A lower bound from overlapping impurity models for a 15-site piece of the square lattice in the Hubbard model

The sites, with one orbital each, lie on a square grid:

 1   2   3   4   5
 6   7       8   9
10  11  12  13  14
        15

The 19 nearest-neighbour bonds are 1–2–3–4–5, 6–7, 8–9, 10–11–12–13–14, 1–6, 2–7, 4–8, 5–9, 6–10, 7–11, 8–13, 9–14 and 12–15. The Hamiltonian is H = −t Σ hᵢⱼ + U Σ nᵢ↑nᵢ↓, where hᵢⱼ = Σσ (c†ᵢσ cⱼσ + h.c.) hops along a bond. Here t = 1 and U = 1, so energies are in units of t.

We bound E₀, the lowest energy of this finite lattice model with 15 electrons, by writing H as small impurity models plus free electrons.

Bounds are rounded outwards (lower ones down, upper ones up). Gaps and their percentages come from the printed numbers.

The one-electron levels are ±2.667, ±2.414, ±1.846, ±1.150, ±1, ±0.414, ±0.395 and 0, so 15 free electrons leave an open shell, with one in the orbital at 0. The best determinant found gives −16.090 and a matrix-product state of bond dimension 320 gives E₀ ≤ −16.354. The difference, 0.264, serves as the correlation energy.

Let P be the spin-summed density matrix of free electrons at a temperature τ. For τ = 0.2, the best of seven tried for single sites, the chemical potential is 0.00 and the occupations, each rounded from its full value, are over 1.99 (×3), 1.99 (×2), 1.78, 1.76, 1.00, 0.24, 0.22, 0.01 (×2) and under 0.01 (×3). In P, site i is tied to just one other orbital, its bath fᵢ ∝ Σ Pᵢⱼcⱼ over j ≠ i. Since n↑n↓ = 0.5(n − 1)² + 0.5(n − 1), we take from H, for each site, the two-orbital piece 0.5(nᵢ − 1)² − vΣσ(c†ᵢσfᵢσ + h.c.), with fᵢ normalized. What remains has no interaction, and the lowest energies of all the parts add up to a lower bound, although the fᵢ overlap. A piece's lowest energy is 0.25 − √(0.0625 + 4v²). Below, fᵢ is row i of 100P, rounded and without its smallest entries, for the first of the equivalent sites; v is tuned; and the slack is the piece's mean in the symmetry-averaged trial state less its bound.

sites | fᵢ ∝ | v | energy ≥ | slack
1, 5 | 64c₆ + 46c₂ − 38c₁₁ + 19c₁₅ − 9c₄ + 6c₁₃ | 0.24 | −0.2913 | 0.034
2, 4 | 58c₃ + 51c₇ + 46c₁ − 32c₁₀ − 12c₈ + 12c₁₄ − 9c₅ | 0.38 | −0.5501 | 0.026
3 | 58c₂ + 58c₄ − 21c₆ − 21c₉ − 3c₁₅ | 0.2 | −0.2217 | 0.075
6, 9 | 64c₁ + 58c₁₀ + 22c₇ − 21c₃ − 12c₁₂ + 11c₈ − 5c₁₄ | 0.24 | −0.2913 | 0.039
7, 8 | 55c₁₁ + 51c₂ + 22c₆ − 17c₁₅ − 12c₄ + 11c₉ − 8c₁₃ | 0.16 | −0.1561 | 0.079
10, 14 | 58c₆ + 50c₁₁ − 32c₂ − 15c₁₅ + 12c₄ − 5c₉ − 5c₁₃ | 0.18 | −0.1883 | 0.073
11, 13 | 55c₇ + 50c₁₀ + 43c₁₂ − 38c₁ − 8c₈ + 6c₅ − 5c₁₄ | 0.31 | −0.4186 | 0.032
12 | 75c₁₅ + 43c₁₁ + 43c₁₃ − 12c₆ − 12c₉ | 0.49 | −0.7614 | 0.019
15 | 75c₁₂ + 19c₁ + 19c₅ − 17c₇ − 17c₈ − 15c₁₀ − 15c₁₄ − 3c₃ | 0.2 | −0.2217 | 0.031

The 15 pieces add up to at least −4.9962. H's one-body matrix less theirs has eigenvalues e = ±2.0988, ±1.8883, ±1.1458, ±0.5511, ±0.4073, ±0.0033, ±0.0020 and 0, and the remainder is Σ e(n − 1) over those orbitals. With 15 electrons Σ e(n − 1) is at least −12.194, so E₀ ≥ −12.194 − 4.9962 = −17.1902. The 15 pieces' slacks add up to 0.691, which is 83% of the 0.8362 between this and the upper bound.

With P unrounded, τ sets how far the baths reach. A piece can also be a bond with its baths (orthogonalized to it and each other), any one-body terms and tuned shares of U. Each bound is found and verified in about 0.1 s for sites and 0.9 s for bonds, and gaps are shares of the correlation energy.

τ | neighbours' share of Σ Pᵢⱼ², i ≠ j | E₀ ≥ from 15 sites | gap | E₀ ≥ from 19 bonds | gap
0.1 | 82% | −17.247 | 338% | −16.797 | 168%
0.2 | 85% | −17.177 | 312% | −16.773 | 159%
0.3 | 89% | −17.193 | 318% | −16.788 | 164%
0.5 | 94% | −17.432 | 408% | −16.842 | 185%
0.7 | 97% | −17.626 | 482% | −16.901 | 207%
1 | 99% | −17.795 | 546% | −16.957 | 228%
2 | 99.9% | −17.983 | 617% | −17.025 | 254%

Without baths, the bounds and gaps are −19.773 (1295%) for sites, −18.893 (962%) for bonds, −18.097 (660%) for triples and −17.505 (436%) for connected sets of four. At best, −16.773 ≤ E₀ ≤ −16.354. At other U, the best of those temperatures give:

U | best determinant | E₀ ≤ | τ | E₀ ≥ from sites | gap | τ | E₀ ≥ from bonds | gap
0.5 | −17.925 | −17.992 | 0.1 | −18.331 | 506% | 0.1 | −18.173 | 270%
2 | −12.692 | −13.515 | 0.5 | −15.319 | 219% | 0.7 | −14.352 | 102%
4 | −8.263 | −9.498 | 1 | −12.425 | 237% | 1 | −10.614 | 90%
8 | −4.571 | −5.632 | 2 | −8.408 | 262% | 2 | −6.552 | 87%